Temple–Kato bounds from the top down for a well between two plateaus

(a) A particle on the line has H = −d²/dx² + V with V = 12 tanh⁴x + (1/2) tanh x (ħ²/2m = 1). E₀ < E₁ < … are its levels. Starting from a crude lower bound on E₂, enclose E₁ and then E₀.
(b) As in (a), with V = 12 tanh⁴x + 4 tanh x.

Bounds are rounded outwards (lower ones down, upper ones up), and energy variances are rounded up. Gaps and percentages come from the rounded numbers as printed.

(a) Put t = tanh x ∈ (−1, 1), so that t′ = 1 − t² and V = 12t⁴ + t/2, which tends to 23/2 on the left and 25/2 on the right.

Let E₂ mean the edge of the continuum if there is no third level. The Rosen–Morse potential V₀ = 130t²/9 + 4t/9 has levels eₙ = 130/9 − (10/3 − n)² − (4/81)/(10/3 − n)² while 10/3 − n > √2/3, and a continuum from 14. Since
  V − V₀ + 9/2 = 12t⁴ − 130t²/9 + t/18 + 9/2 = 12(t² − 3/5)² + (t + 1)(1/10 − 2t/45) + 2/25 ≥ 0
min–max gives E₂ ≥ 455/36 − 9/2 = 293/36 > 8.

Write η for a state's mean energy and σ² for its variance. For χ = tφ with φ = sech²x, (H − 6)χ = (12t⁵ − 12t³ + t²/2 + 2t)φ. Averaging over the normalized φ², (n + 4)⟨tⁿ⁺¹⟩ = n⟨tⁿ⁻¹⟩, so ⟨t²⟩ = 1/5, ⟨t³⟩ = 0, ⟨t⁴⟩ = 3/35, ⟨t⁵⟩ = 0, ⟨t⁶⟩ = 1/21, ⟨t⁷⟩ = 0, ⟨t⁸⟩ = 1/33 and ⟨t¹⁰⟩ = 3/143. Then
  ‖χ‖² = ⟨t²⟩ = 1/5
  (χ, (H − 6)χ) = ⟨12t⁶ − 12t⁴ + t³/2 + 2t²⟩ = 4/7 − 36/35 + 2/5 = −2/35
  ‖(H − 6)χ‖² = ⟨144t¹⁰ − 288t⁸ + 12t⁷ + 192t⁶ − 12t⁵ − 191t⁴/4 + 2t³ + 4t²⟩ = 432/143 − 96/11 + 64/7 − 573/140 + 4/5 = 411/2860
so η₁ = 6 + (−2/35)/(1/5) = 40/7 and σ₁² = (411/2860)/(1/5) − (2/7)² < 0.637. As (H − E₁)(H − 8) ≥ 0, E₁ ≥ 40/7 − 0.637/(8 − 40/7) > 5.435.

Now E₁ ≥ 16/3 serves in Temple's inequality for the lowest level. For ψ = φ = (sech x)^(5/2), (H − 5/2)ψ = (12t⁴ − 35t²/4 + t/2)φ. Averaging over the normalized φ², (n + 5)⟨tⁿ⁺¹⟩ = n⟨tⁿ⁻¹⟩, so ⟨t⟩ = 0, ⟨t²⟩ = 1/6, ⟨t³⟩ = 0, ⟨t⁴⟩ = 1/16, ⟨t⁵⟩ = 0, ⟨t⁶⟩ = 1/32 and ⟨t⁸⟩ = 7/384. Then
  (ψ, (H − 5/2)ψ) = ⟨12t⁴ − 35t²/4 + t/2⟩ = 3/4 − 35/24 = −17/24
  ‖(H − 5/2)ψ‖² = ⟨144t⁸ − 210t⁶ + 12t⁵ + 1225t⁴/16 − 35t³/4 + t²/4⟩ = 21/8 − 105/16 + 1225/256 + 1/24 = 683/768
so η = 5/2 − 17/24 = 43/24 and σ² = 683/768 − (17/24)² = 893/2304. Thus E₀ ≥ 43/24 − (893/2304)/(16/3 − 43/24) = 13727/8160 > 1.682.

Since E₀ ≤ 43/24, also (H − 43/24)(H − E₁) ≥ 0, and χ gives Kato's E₁ ≤ 40/7 + 0.637/(40/7 − 43/24) < 5.877.

So 1.682 ≤ E₀ ≤ 1.792, a gap of 6.0% of the zero-point energy (1.84). Numerically (uncertified) E₀ ≈ 1.7599. On the same scale the lower bound misses it by 4.2%, and the upper by 1.7%. The interval 5.435 ≤ E₁ ≤ 5.877, around the numerical 5.6764, is 11% of the numerical spacing.

(b) Put t = tanh x ∈ (−1, 1), so that t′ = 1 − t² and V = 12t⁴ + 4t, which tends to 8 on the left and 16 on the right.

The Rosen–Morse potential V₀ = 285t²/16 + 15t/4 has levels eₙ = 285/16 − (15/4 − n)² − (225/64)/(15/4 − n)² while 15/4 − n > √30/4, and a continuum from 225/16. Since
  V − V₀ + 41/6 = 12t⁴ − 285t²/16 + t/4 + 41/6 = 12(t² − 3/4)² + (3/16)(t + 2/3)² ≥ 0
min–max gives E₂ ≥ 1333/98 − 41/6 = 995/147 > 20/3.

For χ = (1/3 + t)φ with φ = e^(−x) sech²x, (H − 5)χ = (12t⁵ + 4t⁴ − 12t³ − 4t² + 2t + 2/3)φ. Averaging over the normalized φ², (n + 4)⟨tⁿ⁺¹⟩ = n⟨tⁿ⁻¹⟩ − 2⟨tⁿ⟩, so ⟨t⟩ = −1/2, ⟨t²⟩ = 2/5, ⟨t³⟩ = −3/10, ⟨t⁴⟩ = 9/35, ⟨t⁵⟩ = −3/14, ⟨t⁶⟩ = 4/21, ⟨t⁷⟩ = −1/6, ⟨t⁸⟩ = 5/33, ⟨t⁹⟩ = −3/22 and ⟨t¹⁰⟩ = 18/143. Then
  ‖χ‖² = ⟨t² + 2t/3 + 1/9⟩ = 2/5 − 1/3 + 1/9 = 8/45
  (χ, (H − 5)χ) = ⟨12t⁶ + 8t⁵ − 32t⁴/3 − 8t³ + 2t²/3 + 4t/3 + 2/9⟩ = 16/7 − 12/7 − 96/35 + 12/5 + 4/15 − 2/3 + 2/9 = 16/315
  ‖(H − 5)χ‖² = ⟨144t¹⁰ + 96t⁹ − 272t⁸ − 192t⁷ + 160t⁶ + 128t⁵ − 80t⁴/3 − 32t³ − 4t²/3 + 8t/3 + 4/9⟩ = 2592/143 − 144/11 − 1360/33 + 32 + 640/21 − 192/7 − 48/7 + 48/5 − 8/15 − 4/3 + 4/9 = 8608/45045
so η₁ = 5 + (16/315)/(8/45) = 37/7 and σ₁² = (8608/45045)/(8/45) − (2/7)² = 6960/7007. As (H − E₁)(H − 20/3) ≥ 0, E₁ ≥ 37/7 − (6960/7007)/(20/3 − 37/7) = 653/143 > 4.566.

Now E₁ ≥ 9/2 serves in Temple's inequality for the lowest level. For ψ = φ = e^(−x) sech³x, (H − 2)ψ = (12t⁴ − 12t² − 2t)φ. Averaging over the normalized φ², (n + 6)⟨tⁿ⁺¹⟩ = n⟨tⁿ⁻¹⟩ − 2⟨tⁿ⟩, so ⟨t⟩ = −1/3, ⟨t²⟩ = 5/21, ⟨t³⟩ = −1/7, ⟨t⁴⟩ = 1/9, ⟨t⁵⟩ = −5/63, ⟨t⁶⟩ = 5/77 and ⟨t⁸⟩ = 5/117. Then
  (ψ, (H − 2)ψ) = ⟨12t⁴ − 12t² − 2t⟩ = 4/3 − 20/7 + 2/3 = −6/7
  ‖(H − 2)ψ‖² = ⟨144t⁸ − 288t⁶ − 48t⁵ + 144t⁴ + 48t³ + 4t²⟩ = 80/13 − 1440/77 + 80/21 + 16 − 48/7 + 20/21 = 4076/3003
so η = 2 − 6/7 = 8/7 and σ² = 4076/3003 − (6/7)² < 0.623. Thus E₀ ≥ 8/7 − 0.623/(9/2 − 8/7) > 0.957.

Since E₀ ≤ 8/7, also (H − 8/7)(H − E₁) ≥ 0, and χ gives Kato's E₁ ≤ 37/7 + (6960/7007)/(37/7 − 8/7) = 5531/1001 < 5.526.

So 0.957 ≤ E₀ ≤ 1.143, a gap of 7.7% of the zero-point energy (2.41). Numerically (uncertified) E₀ ≈ 1.0968. On the same scale the lower bound misses it by 5.8%, and the upper by 1.9%. The interval 4.566 ≤ E₁ ≤ 5.526, around the numerical 5.2104, is 23% of the numerical spacing.